Foreseeing from small pieces where a 2-RDM bound needs help: one C–C σ bond and two C–H σ bonds of cyclobutanone with its C4–H9 bond stretched to 1.25 Å

Cyclobutanone (C₄H₆O, SMILES O=C1CCC1, with its heavy atoms numbered from the left), with its C4–H9 bond stretched from 1.09 to 1.25 Å. Bond lengths in Å: C4–C5 1.54; C5–H10 1.09. We keep 6 electrons in 6 localized RHF/6-31G* orbitals, and freeze the other 32. Filled in the mean field: 1 = σ(C4–C5), 2 = σ(C5–H10), 3 = σ(C4–H9). Empty: 4 = σ*(C4–H9), 5 = σ*(C4–C5), 6 = σ*(C5–H10).

H = Σ h_pq E_pq + ½ Σ (pq|rs)(E_pq E_rs − δ_qr E_ps), where E_pq = a_p†a_q + b_p†b_q, and a and b annihilate up and down electrons. Our bounds are for this finite model, defined by these rounded integrals, with h_pq = h_qp, (pq|rs) = (qp|rs) = (rs|pq) and all others zero. Repulsion integrals under 10 were replaced by their mean field. All energies are in millihartree.
h11 = −2929, h22 = −2572, h33 = −2408, h44 = −1764, h55 = −2057, h66 = −1701, h12 = −124, h13 = −118, h14 = −50, h15 = 16, h16 = −47, h23 = 46, h24 = 4, h25 = 82, h26 = −230, h34 = −247, h35 = −82, h36 = 7, h45 = −20, h46 = 26, h56 = 20
(11|11) = 692, (11|22) = 398, (11|33) = 382, (11|44) = 400, (11|55) = 621, (11|66) = 407, (22|22) = 687, (22|33) = 210, (22|44) = 216, (22|55) = 408, (22|66) = 636, (33|33) = 636, (33|44) = 601, (33|55) = 388, (33|66) = 213, (44|44) = 616, (44|55) = 409, (44|66) = 218, (55|55) = 612, (55|66) = 417, (66|66) = 642
(12|12) = 15, (13|13) = 15, (14|14) = 17, (15|15) = 151, (16|16) = 17, (25|25) = 20, (26|26) = 155, (34|34) = 159, (35|35) = 18, (45|45) = 21, (56|56) = 21
(11|12) = 15, (11|13) = 13, (11|23) = −10, (11|25) = −30, (11|26) = 93, (11|34) = 98, (11|35) = 29, (22|12) = 19, (22|15) = −97, (22|16) = 24, (22|24) = 18, (22|34) = 33, (22|35) = 17, (22|36) = −11, (33|13) = 20, (33|14) = 25, (33|15) = 88, (33|24) = −11, (33|25) = −16, (33|26) = 29, (33|36) = 15, (44|13) = 14, (44|14) = 18, (44|15) = 100, (44|24) = −11, (44|25) = −17, (44|26) = 30, (44|36) = 14, (55|12) = 10, (55|25) = −22, (55|26) = 99, (55|34) = 104, (55|35) = 21, (66|12) = 12, (66|15) = −104, (66|16) = 16, (66|24) = 16, (66|34) = 33, (66|35) = 18, (66|36) = −11
(12|15) = −10, (12|16) = 14, (12|25) = −15, (12|56) = −14, (13|14) = 14, (13|15) = 11, (13|35) = 14, (13|45) = 14, (14|35) = 13, (14|45) = 17, (15|26) = −40, (15|34) = 42, (16|25) = −13, (16|56) = −17, (25|56) = 17, (35|45) = 17

We want to raise a lower bound on the energy E of the lowest singlet. In a large molecule, trying every condition would be too slow. Can small pieces of it, as in the method of increments, tell us which to add? The variational 2-RDM (two-electron reduced density matrix) lower bound, or bootstrap, is a semidefinite program. Its unknowns are the one- and two-body moments (expectation values), and it minimizes ⟨H⟩ under conditions that the true state meets. The moments that it finds, the minimizer, need not be those of any state. They can be taken real, and averaged over spin rotations. We start with the sum rules ⟨N⟩ = 6, ⟨E_pq N⟩ = 6⟨E_pq⟩ and ⟨S²⟩ = 0, and with ⟨O†O⟩ ≥ 0 for every O that removes two electrons (the P condition), adds two (Q) or moves one (G). At each step we try several further conditions, and keep the cheapest that gains at least half as much as the best.

For orbital 1, say, α1 = a1†a1, β1 = b1†b1, α1′ = 1 − α1, n1 = E11, m1 = 2 − n1, S1 is its spin, and z1, s1 and d1 project on zero, single and double occupation. A configuration lists the number of electrons in each orbital. The upper bound comes from a truncated configuration-interaction (CI) trial state, here CI in the configurations 222000, 220200, 202002, 022020, 121110, 112011, 020220, 200202, 002022, 121200, 202020 and 220020, at −9952.879. Its main configurations, with their weights rounded down, are 222000 96.9%, 220200 1.2%, 202002 0.73%, 022020 0.70%, 121110 0.13%, 112011 0.10%. We build several such states with the help of full CI, which is affordable here, and pick one with a small error. Full CI also guides the search, by showing how much is left to gain. Numbers are computed in floating point unless they are called proved. Proved bounds are rounded outwards. Unproved energies and gains can be off by 1 in their last digit, as we round them so that they add up. Working uses the printed numbers, an expectation value given without working uses the unrounded moments, and a 0 may be a small number rounded.

We group each empty orbital with the filled one with which it has the largest exchange integral (pq|pq), which gives {1,5}, {2,6} and {3,4}. A piece is a few of these groups, with the other orbitals frozen at their mean-field occupations. P, Q and G are exact for two electrons or two holes, so the error starts with pairs of groups. We compare them with the lowest singlet of each such piece that has two to four empty orbitals.
piece | filled orbitals | largest integral that excites both | gap
{1,2,5,6} | σ(C4–C5) and σ(C5–H10) | (15|26) = −40 | 1.025
{1,3,4,5} | σ(C4–C5) and σ(C4–H9) | (15|34) = 42 | 1.132
{2,3,4,6} | σ(C5–H10) and σ(C4–H9) | none | 0.022
If these errors simply added, the whole bound's would be 2.179.

Step 1. P, Q and G give −9955.944, which leaves a gap of 3.065. We show a few of the moments, rounded, in units of 10⁻⁴. We mostly pick ones that differ a lot from the trial state's, or that a test below depends on.
moment | meaning | trial state | minimizer
z2 | σ(C5–H10) empty | 76 | 84
z3 | σ(C4–H9) empty | 129 | 138
m3n6 | holes in σ(C4–H9) times electrons in σ*(C5–H10) | 4 | 173
n4n6 | electrons in σ*(C4–H9) times electrons in σ*(C5–H10) | 4 | 174
S1·S2 | spin correlation of σ(C4–C5) and σ(C5–H10) | −6 | −8
S3·S5 | spin correlation of σ(C4–H9) and σ*(C4–C5) | 3 | 8
E51² | a pair from σ(C4–C5) to σ*(C4–C5) | −1697 | −1809
Against the trial state, the minimizer changes the terms of H that move no electrons by +3.92. Among the others, it saves most on moving a pair from σ(C4–C5) to σ*(C4–C5) (−1.69), then a pair from σ(C5–H10) to σ*(C5–H10) (−1.06), then a pair from σ(C4–H9) to σ*(C4–H9) (−0.95).
With K = n4 + n5 + n6 electrons excited, ⟨K(K − 1)⟩/⟨K⟩ would be 1 for double excitations alone. It is 1.04 in the trial state and 1.88 in the minimizer, whose excitations come in larger bunches.

To find the numbered tests, we scan thousands of simple inequalities at the minimizer, and pick a few that it breaks, favouring short ones with a large estimated gain.

(1) The spin of σ*(C4–C5) can couple to σ(C4–H9) only while that holds one electron, and S3·S5 is −¾ in a singlet and ¼ in a triplet. So S3·S5 ≤ ¼ s3.
⟨¼ s3 − S3·S5⟩ = ¼(11) − 8 = −5.25, which is impossible. The trial state gives 0.2.

(2) W = 3 S1·S2 + 2 S2·S6 vanishes unless σ(C5–H10) has an unpaired electron. If only orbital 1 has one too, W ≥ −9/4, and if only 6 has, W ≥ −3/2. If both have, W is 5/4 in the quartet and −5/4 ± ½√7 in the doublets. So, rounding down, W ≥ −(21/8) s2.
⟨(21/8) s2 + 3 S1·S2 + 2 S2·S6⟩ = (21/8)(7) + 3(−8) + 2(−5) ≈ −15.6, which is impossible. The trial state gives 0.9.

Erdahl's T2 condition is ⟨O†O + OO†⟩ ≥ 0 for any sum O of products of a creator followed by two annihilators. The three-body terms cancel. Braces limit O to some orbitals. Doublet or quartet limits O to that spin. We can ask that a few orbitals have a positive reduced density matrix, with only the electron numbers and spins that the other orbitals can complete. Its higher moments are new unknowns, shared with any other condition on those orbitals.
A condition's cost is its number of Lagrange multipliers: one for an equation or inequality, and r(r + 1)/2 for each spin block with r rows, which makes 2034 for P, Q and G. Its gain is the rise in the bound when we add it and solve again. Its gain in its piece is defined in the same way, for the piece made of its own orbitals, with the conditions kept so far that lie there.
condition | cost | gain in its piece | gain
quartet T2 on {1,2,5,6} | 300 | 0.993 | 0.940
quartet T2 on {1,3,4,5} | 300 | 1.087 | 0.990
quartet T2 on {2,3,4,6} | 300 | 0.013 | 0.070
density matrix of {1,2,5,6} | 860 | 1.025 | 1.077
density matrix of {1,3,4,5} | 860 | 1.132 | 1.121
density matrix of {2,3,4,6} | 860 | 0.022 | 0.254
We keep quartet T2 on {1,3,4,5}, and the gap falls to 2.075.

Step 2.
moment | meaning | trial state | minimizer
z2 | σ(C5–H10) empty | 76 | 84
m2n4 | holes in σ(C5–H10) times electrons in σ*(C4–H9) | 4 | 226
n4n6 | electrons in σ*(C4–H9) times electrons in σ*(C5–H10) | 4 | 225
S2·S4 | spin correlation of σ(C5–H10) and σ*(C4–H9) | 0 | −3
E62² | a pair from σ(C5–H10) to σ*(C5–H10) | −1729 | −1793
⟨K(K − 1)⟩/⟨K⟩ is 1.93, against 1.04 in the trial state.

T1 is like T2, but for products of three annihilators. The negative eigenvalues of the whole T1 matrix, over spin orbitals, add up to −519 in those units, with most weight on products of the orbitals 244 (10%), 336 (10%), 145 (6%) and 126 (6%). Those of T2 add up to −2828, led by 3†24 (8%), 4†36 (7%), 4†34 (4%) and 6†26 (4%).

(3) The spin of σ(C5–H10) can't pair fully with σ(C4–C5), σ*(C4–H9) and σ*(C5–H10) at once. They have spin j ≤ 3/2, and its product with a spin ½ is at least −(j + 1)/2. So S2·(S1 + S4 + S6) ≥ −(5/4) s2.
⟨(5/4) s2 + S1·S2 + S2·S4 + S2·S6⟩ = (5/4)(7) + (−9) + (−3) + (−4) = −7.25, which is impossible. The trial state gives 2.7.

(4) W = 2 S1·S2 − S2·S5 vanishes unless σ(C5–H10) has an unpaired electron. If only orbital 1 has one too, W ≥ −3/2, and if only 5 has, W ≥ −¼. If both have, W is ¼ in the quartet and −¼ ± ½√7 in the doublets. So, rounding down, W ≥ −(13/8) s2.
⟨(13/8) s2 + 2 S1·S2 − S2·S5⟩ = (13/8)(7) + 2(−9) − 6 ≈ −12.6, which is impossible. The trial state gives 3.1.

T2′ extends T2 by letting each of its two squares add its own single annihilators, on any of the same orbitals, to O.
condition | cost | gain in its piece | gain
T1 on {1,2,5,6} | 220 | 0.993 | 0.793
quartet T2 on {2,3,4,6} | 300 | 0.013 | 0.039
density matrix of {1,2,5,6} | 860 | 1.025 | 1.071
density matrix of {1,3,4,5} | 860 | 0.045 | 0.131
T2′ on {1,3,4,5} | 2928 | 0.043 | 0.070
T2′ on {2,3,4,6} | 2928 | 0.022 | 0.071
The last addition has cut the gain of the density matrix of {1,3,4,5} from 1.121 to 0.131. We keep T1 on {1,2,5,6}, and the gap falls to 1.282.

Step 3. The unit is now 10⁻⁵.
moment | meaning | trial state | minimizer
d4 | σ*(C4–H9) doubly occupied | 1294 | 1328
m2n4 | holes in σ(C5–H10) times electrons in σ*(C4–H9) | 39 | 1770
m3n6 | holes in σ(C4–H9) times electrons in σ*(C5–H10) | 39 | 1753
S1·S4 | spin correlation of σ(C4–C5) and σ*(C4–H9) | 34 | 52
E61E52 | electrons from σ(C4–C5) to σ*(C5–H10) and from σ(C5–H10) to σ*(C4–C5) | 348 | 1222
⟨K(K − 1)⟩/⟨K⟩ is 1.68, against 1.04 in the trial state.

(5) The spin of σ(C4–C5) can couple to σ*(C4–H9) only while that holds one electron. So S1·S4 ≤ ¼ s4.
⟨¼ s4 − S1·S4⟩ = ¼(172) − 52 = −9, which is impossible. The trial state gives 0.7.

condition | cost | gain in its piece | gain
quartet T2 on {2,3,4,6} | 300 | 0.013 | 0.060
density matrix of {1,2,5,6} | 860 | 0.032 | 0.278
density matrix of {1,3,4,5} | 860 | 0.045 | 0.259
density matrix of {2,3,4,6} | 860 | 0.022 | 0.201
T2′ on {1,2,5,6} | 2928 | 0.030 | 0.122
T2′ on {1,3,4,5} | 2928 | 0.043 | 0.180
The last addition has raised the gain of quartet T2 on {2,3,4,6} from 0.039 to 0.060. We keep the density matrix of {1,2,5,6}, and the gap falls to 1.004.

Step 4.
moment | meaning | trial state | minimizer
m3n4 | holes in σ(C4–H9) times electrons in σ*(C4–H9) | 5304 | 5416
m3n6 | holes in σ(C4–H9) times electrons in σ*(C5–H10) | 39 | 1941
n4n6 | electrons in σ*(C4–H9) times electrons in σ*(C5–H10) | 39 | 1940
E31² | a pair from σ(C4–C5) to σ(C4–H9) | 118 | 367
E51E43 | electrons from σ(C4–C5) to σ*(C4–C5) and from σ(C4–H9) to σ*(C4–H9) | −6156 | −6585
Against the trial state, the minimizer changes the terms of H that move no electrons by +2.17. Among the others, it saves most on moving two electrons from σ(C4–C5) and σ(C4–H9) to σ*(C4–H9) and σ*(C4–C5) (−0.36), then a pair from σ(C4–C5) to σ*(C4–C5) (−0.36), then two electrons from σ(C4–C5) and σ(C5–H10) to σ*(C4–C5) and σ*(C5–H10) (−0.35).
⟨K(K − 1)⟩/⟨K⟩ is 1.69, against 1.04 in the trial state.

The negative eigenvalues of T1 add up to −2836, led by 234 (9%), 336 (9%), 345 (8%) and 126 (8%). Those of T2 add up to −16029, led by 4†36 (6%), 4†34 (6%), 3†24 (5%) and 6†26 (4%).

(6) This tests the amplitude for moving a pair from σ(C4–C5) to σ(C4–H9) with the T1 operators u = a3b3a4 and v = a1b1a4, writing (u,v) for ⟨u†v + vu†⟩.
(u,u) = ⟨α3β3α4 + α3′β3′α4′⟩ = ⟨½ n4 + z3 − ½ m3n4⟩ = ½(2803) + 1317 − ½(5416) = 10.5
(v,v) = ⟨α1β1α4 + α1′β1′α4′⟩ = ⟨½ n4 + z1 − ½ m1n4⟩ = ½(2803) + 765 − ½(377) = 1978
(u,v) = ⟨a3†b3†b1a1⟩ = ⟨½ E31²⟩ = ½(367) = 183.5
For O = 11u − v, (O,O) = 121(10.5) + 1978 − 22(183.5) = −788.5, which is impossible. The trial state gives 1289.

condition | cost | gain in its piece | gain
quartet T2 on {2,3,4,6} | 300 | 0.013 | 0.035
density matrix of {1,3,4,5} | 860 | 0.045 | 0.147
T2′ on {1,2,5,6} | 2928 | 0.000 | 0.000
T2′ on {1,3,4,5} | 2928 | 0.043 | 0.110
T2′ on {2,3,4,6} | 2928 | 0.022 | 0.084
We keep the density matrix of {1,3,4,5}, and the gap falls to 0.857.

At three of the four steps, a condition with the largest gain in its piece also gained most in the whole. These four additions cost 2240. Leaving out each addition in turn would lose 0.000, 0.000, 0.166 and 0.147. So quartet T2 on {1,3,4,5}, for one, could now be dropped. For comparison, P, Q and G would leave 0.857 with all of T1 at a cost of 2695, or 0.599 with all of T2′ at a cost of 30201.

For the conditions that we kept, the Lagrange multipliers write H as a constant plus terms with nonnegative expectation values (a sum-of-squares certificate, too long to print). Rounding them and the trial state, checking in exact arithmetic and rounding the result outwards proves −9953.737 ≤ E ≤ −9952.878.
Evaluating the certificate in the trial state shows where the remaining gap is, rounded so as to add up: 0.086 in P, 0.061 in Q, 0.348 in G, 0.198 in the density matrix of {1,2,5,6} and 0.164 in the density matrix of {1,3,4,5}. The other conditions have under 0.001 each. Full CI gives −9953.455, so 0.576 of the gap is the trial state's own error.